Ising tree of seven spins with a mode that stretches one bond and shortens another

With Pauli matrices X, Y, Z, and no cut-off on the quanta, whose energy is the unit,
H = h + a†a + gV(a + a†), g = 0.8,
h = X₁ + X₂ + X₃ + X₄ + X₅ + X₆ + X₇ + 0.5(Z₁Z₂ + Z₂Z₃ + Z₂Z₇ + Z₃Z₄ + Z₄Z₅ + Z₄Z₆),
V = −Z₄Z₅ + Z₄Z₆.
Enclose the lowest energy E.

Bounds are rounded outwards (lower ones down, upper ones up). Gaps come from the printed numbers.

h has the lowest level −7.383. With |A|² = A†A, dropping |a + gV|² leaves h − 0.64V² ≥ −8.951, where
V² = 2 − 2Z₅Z₆.
The bound ignores the commutators
C = [h, V] = 2i(Y₄Z₅ + Z₄Y₅ − Y₄Z₆ − Z₄Y₆),
D = [V, C] = −8X₄ − 4(X₅ + X₆) + 8X₄Z₅Z₆,
C†C = 16 + 8(X₄X₅ + X₄X₆ − Y₅Y₆ − Z₅Z₆).

Eigenstates have ⟨[H, Va]⟩ = ⟨(C − V)a − gV²⟩ = 0. Adding cg times this and its adjoint turns the square into |a + g(1 − c)V − gcC|², and leaves h − g²[(1 + c²)V² − c(1 − c)D + c²C†C]. Its lowest level, a lower bound on E for any c, is at least −8.448 at c = 0.05, −8.119 at 0.1, −7.966 at 0.15, −8.389 at 0.2 and −9.177 at 0.25 (near the best of eleven values tried, 60 ms in all). For c = 0.15 the operator is
h − 0.6544V² + 0.0816D − 0.0144C†C = −1.5392 + X₁ + X₂ + X₃ + X₇ + 0.3472X₄ + 0.6736(X₅ + X₆) + 0.5(Z₁Z₂ + Z₂Z₃ + Z₂Z₇ + Z₃Z₄ + Z₄Z₅ + Z₄Z₆) − 0.1152(X₄X₅ + X₄X₆ − Y₅Y₆) + 1.424Z₅Z₆ + 0.6528X₄Z₅Z₆.

The adiabatic bound works with the coordinate q = (a + a†)/2 instead. The zero-point energy of an oscillator of frequency κ gives a†a ≥ (1 − κ²)q² − (1 − κ)/2, and what is left can be minimized at each q. The lowest level of h + 1.6qV is concave in q, so it lies above its chords, and its slope is at most 3.2 in size. At q = 0, ±0.25, …, ±2 it is at least −7.383, −7.456, −7.677, −8.044, −8.538, −9.127, −9.779, −10.473, −11.194. With κ = 0.15 the worst piece is −5.867 − 2.608q + 0.9775q² − 0.425, at q ≈ 1.334, so E ≥ −8.032. A finer and wider grid gives −8.026 at κ = 0.15, and a coherent state at q = 1.25 gives E ≤ −7.563.

Ritz gives −7.619 with 1 quantum, −7.710 with 2, −7.793 with 4 and −7.81844 with 8. From below, E ≥ x if every 128×128 pivot Fₙ = h + n − x − (n + 1)g²VFₙ₊₁⁻¹V is positive, where a completed square shows Fₙ ≥ n/2 for large n. With that and Ritz at 25 quanta, E is in [−7.8187416, −7.8187415] (0.6 s). Relative to the shift from h's level (≈ 0.436) the gaps are 260% (square), 34% (commutator) and 48% (adiabatic).

uncertified means | h | V² | D | C†C
lowest level at c = 0 | −7.03 | 3.00 | 18.42 | 29.06
at c = 0.15 | −7.15 | 2.68 | 16.61 | 29.20
Ritz state, with ⟨a†a⟩ ≈ 0.70 | −6.61 | 2.73 | 11.98 | 30.03

As g varies, with the lower bounds on the left:
g | square | commutator (c) | adiabatic (κ) | E | coherent state
0.2 | −7.457 | −7.410 (0.15) | −7.403 (0.96) | [−7.398, −7.397] | −7.382
0.4 | −7.700 | −7.496 (0.15) | −7.473 (0.82) | [−7.447, −7.446] | −7.382
0.6 | −8.171 | −7.663 (0.15) | −7.607 (0.6) | [−7.552, −7.551] | −7.382
0.8 | −8.951 | −7.966 (0.15) | −8.026 (0.15) | [−7.819, −7.818] | −7.563
1.2 | −11.652 | −10.526 (0.05) | −10.817 (0.05) | [−10.343, −10.342] | −10.325
1.6 | −15.874 | −14.943 (0.03) | −15.192 (0) | [−14.696, −14.695] | −14.688